H₅⁴⁺ as a bow tie, lowest π state: a two-sided bound from Temple's inequality, with the next level bounded by Sturmians

An electron moves around these fixed nuclei, with positions (x, y, z) in bohr:
  1: charge 1 at (0, 0, 0)
  2: charge 1 at (2.09, 0.96, 0)
  3: charge 1 at (2.09, −0.96, 0)
  4: charge 1 at (−2.09, 0.96, 0)
  5: charge 1 at (−2.09, −0.96, 0)
E is the lowest level that is odd in z. In atomic units, without the constant repulsion between the nuclei, H = −∇²/2 + V, where V is the sum over the nuclei of −(charge)/(distance from the nucleus). The lowest such state is χ = z times a positive function, as it has no nodes beyond those that its symmetry forces. Since ∇²χ = 0, ∇²(χf) = χΔf, where Δf = ∇²f + 2∇χ·∇f/χ.
A variational calculation with many Gaussians gives E ≈ −1.3808 (computed). It guides the search, but the proof does not rely on it. The task is to bound E from both sides, without a basis set. Proved bounds are rounded outwards at each step, and the window comes from the printed bounds.

Let E₁ be the next level among states that are odd in z and even in x and y, as the lowest one is. On these states (H − E)(H − E₁) ≥ 0, as no level lies between. For a trial state with mean ⟨H⟩ < E₁ and variance σ² = ⟨H²⟩ − ⟨H⟩², that gives
  ⟨H⟩ − σ²/(E₁ − ⟨H⟩) ≤ E ≤ ⟨H⟩ (Temple's inequality).
E₁ may be replaced by a proved lower bound that is still above ⟨H⟩, but not by a variational estimate, which is too high. So first bound E₁ from below.

Let T = (k² − ∇²)/2. By the Birman–Schwinger principle, H has as many levels below −k²/2 as −kT⁻¹V has eigenvalues above k. For one nucleus of charge Z, that operator's eigenvalues are Z/n, and its eigenfunctions are the Sturmians of shell n, which are hydrogen-like orbitals that all have the exponent k. Keep the shells n ≤ N on each nucleus, and raise its other eigenvalues to Z/(N + 1). In the inner product ⟨f|T|g⟩, that gives
  −kT⁻¹V ≤ C + F,
where the number C is the sum of Z/(N + 1) over the nuclei, and F is the sum of Z(1/n − 1/(N + 1)) times the projection on each shell that is kept. F has finite rank, so its eigenvalues are those of a small matrix of the Sturmians' overlaps. These are polynomials times exponentials, such as (1 + kR) exp(−kR) for two 1s Sturmians a distance R apart. If C plus F's second largest eigenvalue on these states is at most k, then E₁ ≥ −k²/2. Each step tries one more shell on each group of nuclei, up to N = 3, and keeps the best if it gains enough. Here are the smallest such k, rounded up, as shells are added, where N is listed for the groups of nuclei {1} and {2, 3, 4, 5}:
  N | size of the matrix | C | k | F's two largest eigenvalues | −k²/2, rounded down
  2, 2 | 2 | 1.667 | 1.8 | 0.253, 0.128 | −1.62
  3, 2 | 3 | 1.583 | 1.76 | 0.316, 0.176 | −1.55
  2, 3 | 5 | 1.333 | 1.55 | 0.459, 0.208 | −1.21 (kept)
  3, 3 | 6 | 1.250 | 1.49 | 0.544, 0.234 | −1.12 (kept)
At k = 1.49, the condition was verified in interval arithmetic, which proves E₁ ≥ −1.12.

Terms that are alike share a coefficient, and are written as sums:
  Σ is over all the nuclei
  Σ_A is over nucleus 1
  Σ_B is over nuclei 2, 3, 4 and 5
  Σ_K is over the pairs (2, 3) and (4, 5), 1.9 apart
  Σ_L is over the pairs (1, 2), (1, 3), (1, 4) and (1, 5), 2.3 apart
Inside a sum, a is the electron's distance from the first nucleus and b from the second. So |∇a| = 1 and Δa = 4/a, and c = ∇a·∇b is the cosine of the angle between the directions to the two nuclei. Also r² = x² + y² + z².

Now take ψ = χP, with P a combination of Slater-like functions, so that Hψ = χ(VP − ΔP/2). The variance is the mean square of Hψ/ψ − ⟨H⟩, the deviation of the local energy. The tables of regions show where that is large, but do not steer the search. Each round scans a fixed list of functions, with exponents and constants sized from the variational calculation, skipping any that are nearly combinations of those in use. Of the candidates that do not raise ⟨H⟩ too far, it keeps the one that gives the least σ². The others shown are sampled afterwards, favouring a low σ² or ⟨H⟩ but leaving out near-ties with the one kept. These rounds are only computed, and the last state is then treated rigorously.

Using the computed E, draw an exponent at random near 0.9√(−2E), and round it. Start with equal orbitals on all the nuclei, P = Σ(exp(−1.5a)).
Then ⟨H⟩ ≈ −1.255 and σ² ≈ 0.30. Temple's correction is about 0.30/0.14 ≈ 2.1.

Round 1. The variance comes from these regions:
  region | probability | share of σ² | mean deviation there
  within 0.5 of nucleus 1 | under 0.5% | 7% | 2.4
  within 0.5 of nucleus 2, 3, 4 or 5 | 1% | 38% | 3.1
  in between | 94% | 54% | −0.03
  over 3 from every nucleus | 5% | 1% | −0.21
Some of the candidates have these Laplacians:
  f = Σ_L((a + b) exp(−0.75a − 0.75b)), Δf = Σ_L((4/a + 4/b − 9 − 3a/b − 3b/a + 1.125a + 1.125b − 3c + 1.125ac + 1.125bc) exp(−0.75a − 0.75b)).
  f = Σ_A(a exp(−1.5a)), Δf = Σ_A((4/a − 9 + 2.25a) exp(−1.5a)).
  f = exp(−2√(10 + r²)), Δf = (4r²/(10 + r²) + 2r²/((10 + r²)√(10 + r²)) − 10/√(10 + r²)) exp(−2√(10 + r²)).
  f = Σ_L(b exp(−1.5a)), Δf = Σ_L((4/b − 6b/a + 2.25b − 3c) exp(−1.5a)).
  f = Σ_L((a − b)² exp(−0.75a − 0.75b)), Δf = Σ_L((8(a − b)/a − 3(a − b)²/a − 8(a − b)/b − 3(a − b)²/b + 4(1 − c) + 1.125(1 + c)(a − b)²) exp(−0.75a − 0.75b)).
  f = Σ_L(exp(−1.5a)/(5 + b)), Δf = Σ_L((−6/(a(5 + b)) + 2.25/(5 + b) − 4/(b(5 + b)²) + 3c/(5 + b)² + 2/(5 + b)³) exp(−1.5a)).
With the coefficients that minimize σ² for each of the 90 candidates, the results include:
  function | its coefficient | ⟨H⟩ | σ²
  Σ_L((a + b) exp(−0.75a − 0.75b)) | 2.2 | −1.3671 | 0.0114
  Σ_A(a exp(−1.5a)) | 4.0 | −1.3740 | 0.0308
  exp(−2√(10 + r²)) | 1100 | −1.3704 | 0.0175
  Σ_L(b exp(−1.5a)) | 0.22 | −1.3300 | 0.214
  Σ_L((a − b)² exp(−0.75a − 0.75b)) | −0.22 | −1.2550 | 0.222
  Σ_L(exp(−1.5a)/(5 + b)) | 1.3 | −1.2864 | 0.278
Keep Σ_L((a + b) exp(−0.75a − 0.75b)). Rounded, P = Σ(exp(−1.5a)) + 2 Σ_L((a + b) exp(−0.75a − 0.75b)).
Then ⟨H⟩ ≈ −1.367 and σ² ≈ 0.011. Temple's correction is about 0.011/0.25 ≈ 0.044.

Round 2. The variance comes from these regions:
  region | probability | share of σ² | mean deviation there
  within 0.5 of nucleus 2, 3, 4 or 5 | under 0.5% | 3% | 0.33
  over 3 from every nucleus | 13% | 14% | 0.11
  elsewhere | 87% | 83% | −0.02
Some of the candidates have these Laplacians:
  f = Σ_L(exp(−0.75a − 0.75b)/(a + b)), Δf = Σ_L((−3/(a(a + b)) − 3/(b(a + b)) + 1.125(1 + c)/(a + b) − 4/(a(a + b)²) − 4/(b(a + b)²) + 3(1 + c)/(a + b)² + 4(1 + c)/(a + b)³) exp(−0.75a − 0.75b)).
  f = Σ_L(ab exp(−0.75a − 0.75b)), Δf = Σ_L((4a/b + 4b/a − 1.5a(3 + c) − 1.5b(3 + c) + 2c + 1.125ab(1 + c)) exp(−0.75a − 0.75b)).
  f = Σ_L((a + b)² exp(−0.75a − 0.75b)), Δf = Σ_L((8(a + b)/a − 3(a + b)²/a + 8(a + b)/b − 3(a + b)²/b + 4(1 + c) − 6(1 + c)(a + b) + 1.125(1 + c)(a + b)²) exp(−0.75a − 0.75b)).
  f = Σ_K(b² exp(−1.5a) + a² exp(−1.5b)), Δf = Σ_K((10 − 6b²/a + 2.25b² − 6bc) exp(−1.5a) + (10 − 6a²/b + 2.25a² − 6ac) exp(−1.5b)).
  f = Σ_K(ab exp(−2a − 2b)), Δf = Σ_K((4a/b + 4b/a − 12a − 12b + 2c + 8ab − 4ac − 4bc + 8abc) exp(−2a − 2b)).
  f = Σ_L(exp(−0.75a − 0.75b)), Δf = Σ_L((−3/a − 3/b + 1.125 + 1.125c) exp(−0.75a − 0.75b)).
  f = Σ_A(exp(−1.5a)), Δf = Σ_A((2.25 − 6/a) exp(−1.5a)).
With the coefficients that minimize σ² for each of the 89 candidates, the results include:
  function | its coefficient | ⟨H⟩ | σ²
  Σ_L(exp(−0.75a − 0.75b)/(a + b)) | 22 | −1.3751 | 0.00531
  Σ_L(ab exp(−0.75a − 0.75b)) | −2.8 | −1.3788 | 0.00477
  Σ_L((a + b)² exp(−0.75a − 0.75b)) | −0.42 | −1.3791 | 0.00346
  Σ_K(b² exp(−1.5a) + a² exp(−1.5b)) | −0.12 | −1.3752 | 0.00647
  Σ_K(ab exp(−2a − 2b)) | 19 | −1.3683 | 0.00980
  Σ_L(exp(−0.75a − 0.75b)) | 26 | −1.3789 | 0.00252
  Σ_A(exp(−1.5a)) | 1.0 | −1.3691 | 0.0106
Keep Σ_L(exp(−0.75a − 0.75b)). Rounded, P = Σ(exp(−1.5a)) + 6 Σ_L((a + b) exp(−0.75a − 0.75b)) + 26 Σ_L(exp(−0.75a − 0.75b)).
Then ⟨H⟩ ≈ −1.3791 and σ² ≈ 0.0025. Temple's correction is about 0.0025/0.26 ≈ 0.0096.

Round 3. The variance comes from these regions:
  region | probability | share of σ² | mean deviation there
  within 0.5 of nucleus 1 | under 0.5% | 18% | 0.41
  within 0.5 of nucleus 2, 3, 4 or 5 | under 0.5% | 1% | −0.07
  in between | 90% | 65% | −0.007
  over 3 from every nucleus | 10% | 16% | 0.06
Some of the candidates have these Laplacians:
  f = Σ_B(a exp(−1.5a)), Δf = Σ_B((4/a − 9 + 2.25a) exp(−1.5a)).
  f = Σ_L(exp(−0.75a − 1.5b)), Δf = Σ_L((−3/a − 6/b + 2.8125 + 2.25c) exp(−0.75a − 1.5b)).
  f = Σ_A(a² exp(−4a)), Δf = Σ_A((10 − 32a + 16a²) exp(−4a)).
  f = Σ_L(ab exp(−a − b)), Δf = Σ_L((4a/b + 4b/a − 6a − 6b + 2c + 2ab − 2ac − 2bc + 2abc) exp(−a − b)).
With the coefficients that minimize σ² for each of the 88 candidates, the results include:
  function | its coefficient | ⟨H⟩ | σ²
  Σ_B(a exp(−1.5a)) | −0.81 | −1.37897 | 0.00243
  Σ_L(exp(−0.75a − 1.5b)) | −40 | −1.37887 | 0.00212
  Σ_A(a² exp(−4a)) | −11 | −1.37904 | 0.00245
  Σ_L(ab exp(−a − b)) | 3.1 | −1.38032 | 9.14×10⁻⁴
  Σ_K(exp(−1.5b)/(2 + a) + exp(−1.5a)/(2 + b)) | −4.7 | −1.37976 | 9.94×10⁻⁴
Keep Σ_L(ab exp(−a − b)). Rounded, P = Σ(exp(−1.5a)) + 0.9 Σ_L((a + b) exp(−0.75a − 0.75b)) + 10 Σ_L(exp(−0.75a − 0.75b)) + 3 Σ_L(ab exp(−a − b)).
Then ⟨H⟩ ≈ −1.3803 and σ² ≈ 9.2×10⁻⁴. Temple's correction is about 9.2×10⁻⁴/0.26 ≈ 0.0035.

Round 4. The variance comes from these regions:
  region | probability | share of σ² | mean deviation there
  within 0.5 of nucleus 2, 3, 4 or 5 | under 0.5% | 1% | −0.01
  over 3 from every nucleus | 8% | 4% | 0.001
  elsewhere | 92% | 95% | within ±0.0005
Some of the candidates have these Laplacians:
  f = Σ_K(b exp(−1.5a) + a exp(−1.5b)), Δf = Σ_K((4/b − 6b/a + 2.25b − 3c) exp(−1.5a) + (4/a − 6a/b + 2.25a − 3c) exp(−1.5b)).
  f = Σ_K(exp(−0.75a − 0.75b)/(a + b)), Δf = Σ_K((−3/(a(a + b)) − 3/(b(a + b)) + 1.125(1 + c)/(a + b) − 4/(a(a + b)²) − 4/(b(a + b)²) + 3(1 + c)/(a + b)² + 4(1 + c)/(a + b)³) exp(−0.75a − 0.75b)).
  f = Σ_L(exp(−1.5b)/(5 + a)), Δf = Σ_L((−6/(b(5 + a)) + 2.25/(5 + a) − 4/(a(5 + a)²) + 3c/(5 + a)² + 2/(5 + a)³) exp(−1.5b)).
  f = Σ_K((a − b) exp(−1.5a) + (b − a) exp(−1.5b)), Δf = Σ_K((4/a − 4/b − 9 + 6b/a + 2.25a − 2.25b + 3c) exp(−1.5a) + (−4/a + 4/b − 9 + 6a/b − 2.25a + 2.25b + 3c) exp(−1.5b)).
With the coefficients that minimize σ² for each of the 87 candidates, the results include:
  function | its coefficient | ⟨H⟩ | σ²
  Σ_K(b exp(−1.5a) + a exp(−1.5b)) | −0.25 | −1.38075 | 1.75×10⁻⁴
  Σ_K(exp(−0.75a − 0.75b)/(a + b)) | 7.1 | −1.38046 | 4.62×10⁻⁴
  Σ_L(exp(−1.5b)/(5 + a)) | 3.0 | −1.38031 | 9.04×10⁻⁴
  Σ_K((a − b) exp(−1.5a) + (b − a) exp(−1.5b)) | 0.20 | −1.38028 | 6.12×10⁻⁴
  Σ_K(ab exp(−2a − 2b)) | 16 | −1.38038 | 5.80×10⁻⁴
Keep Σ_K(b exp(−1.5a) + a exp(−1.5b)). Rounded, P = Σ(exp(−1.5a)) + 0.43 Σ_L((a + b) exp(−0.75a − 0.75b)) + 3.5 Σ_L(exp(−0.75a − 0.75b)) + 1.6 Σ_L(ab exp(−a − b)) − 0.25 Σ_K(b exp(−1.5a) + a exp(−1.5b)).
Then ⟨H⟩ ≈ −1.38075 and σ² ≈ 1.8×10⁻⁴. Temple's correction is about 1.8×10⁻⁴/0.26 ≈ 6.9×10⁻⁴.

Round 5. The variance comes from these regions:
  region | probability | share of σ² | mean deviation there
  within 0.5 of nucleus 1 | under 0.5% | 1% | 0.023
  within 0.5 of nucleus 2, 3, 4 or 5 | under 0.5% | 6% | −0.02
  in between | 92% | 88% | 0.001
  over 3 from every nucleus | 8% | 5% | −0.007
Some of the candidates have these Laplacians:
  f = Σ_L(exp(−1.5a − 0.75b)), Δf = Σ_L((−6/a − 3/b + 2.8125 + 2.25c) exp(−1.5a − 0.75b)).
  f = exp(−1.5√(3 + r²)), Δf = (2.25r²/(3 + r²) + 1.5r²/((3 + r²)√(3 + r²)) − 7.5/√(3 + r²)) exp(−1.5√(3 + r²)).
  f = Σ_K((a + b)² exp(−0.75a − 0.75b)), Δf = Σ_K((8(a + b)/a − 3(a + b)²/a + 8(a + b)/b − 3(a + b)²/b + 4(1 + c) − 6(1 + c)(a + b) + 1.125(1 + c)(a + b)²) exp(−0.75a − 0.75b)).
  f = z² exp(−1.5√(10 + r²))/(10 + r²), Δf = (6/(10 + r²) − 13.5z²/((10 + r²)√(10 + r²)) − 18z²/(10 + r²)² + 2.25r²z²/(10 + r²)² + 7.5r²z²/((10 + r²)²√(10 + r²)) + 8r²z²/(10 + r²)³) exp(−1.5√(10 + r²)).
  f = exp(−1.5√(10 + r²)), Δf = (2.25r²/(10 + r²) + 1.5r²/((10 + r²)√(10 + r²)) − 7.5/√(10 + r²)) exp(−1.5√(10 + r²)).
  f = Σ_L((a − b) exp(−1.5a)), Δf = Σ_L((4/a − 4/b − 9 + 6b/a + 2.25a − 2.25b + 3c) exp(−1.5a)).
With the coefficients that minimize σ² for each of the 86 candidates, the results include:
  function | its coefficient | ⟨H⟩ | σ²
  Σ_L(exp(−1.5a − 0.75b)) | −0.81 | −1.380772 | 1.22×10⁻⁴
  exp(−1.5√(3 + r²)) | 0.93 | −1.380775 | 1.67×10⁻⁴
  Σ_K((a + b)² exp(−0.75a − 0.75b)) | −0.015 | −1.380779 | 1.62×10⁻⁴
  z² exp(−1.5√(10 + r²))/(10 + r²) | 17 | −1.380792 | 1.33×10⁻⁴
  exp(−1.5√(10 + r²)) | 22 | −1.380815 | 1.13×10⁻⁴
  Σ_L((a − b) exp(−1.5a)) | 0.021 | −1.380760 | 1.58×10⁻⁴
Keep exp(−1.5√(10 + r²)). Rounded, P = Σ(exp(−1.5a)) + 0.24 Σ_L((a + b) exp(−0.75a − 0.75b)) + 3.7 Σ_L(exp(−0.75a − 0.75b)) + 1.6 Σ_L(ab exp(−a − b)) − 0.24 Σ_K(b exp(−1.5a) + a exp(−1.5b)) + 22 exp(−1.5√(10 + r²)).
Then ⟨H⟩ ≈ −1.38081 and σ² ≈ 1.1×10⁻⁴. Temple's correction is about 1.1×10⁻⁴/0.26 ≈ 4.2×10⁻⁴.
One more round still finds a gain, but only five rounds were planned, so stop here.

For the last state kept, integration with interval arithmetic on boxes, with separate bounds at the nuclei and far away, gives −1.380852 ≤ ⟨H⟩ ≤ −1.380778 and σ² ≤ 1.16×10⁻⁴. Temple's correction is at most 1.16×10⁻⁴/0.260 ≤ 4.47×10⁻⁴, which proves −1.381299 ≤ E ≤ −1.380778, a window of 5.2×10⁻⁴.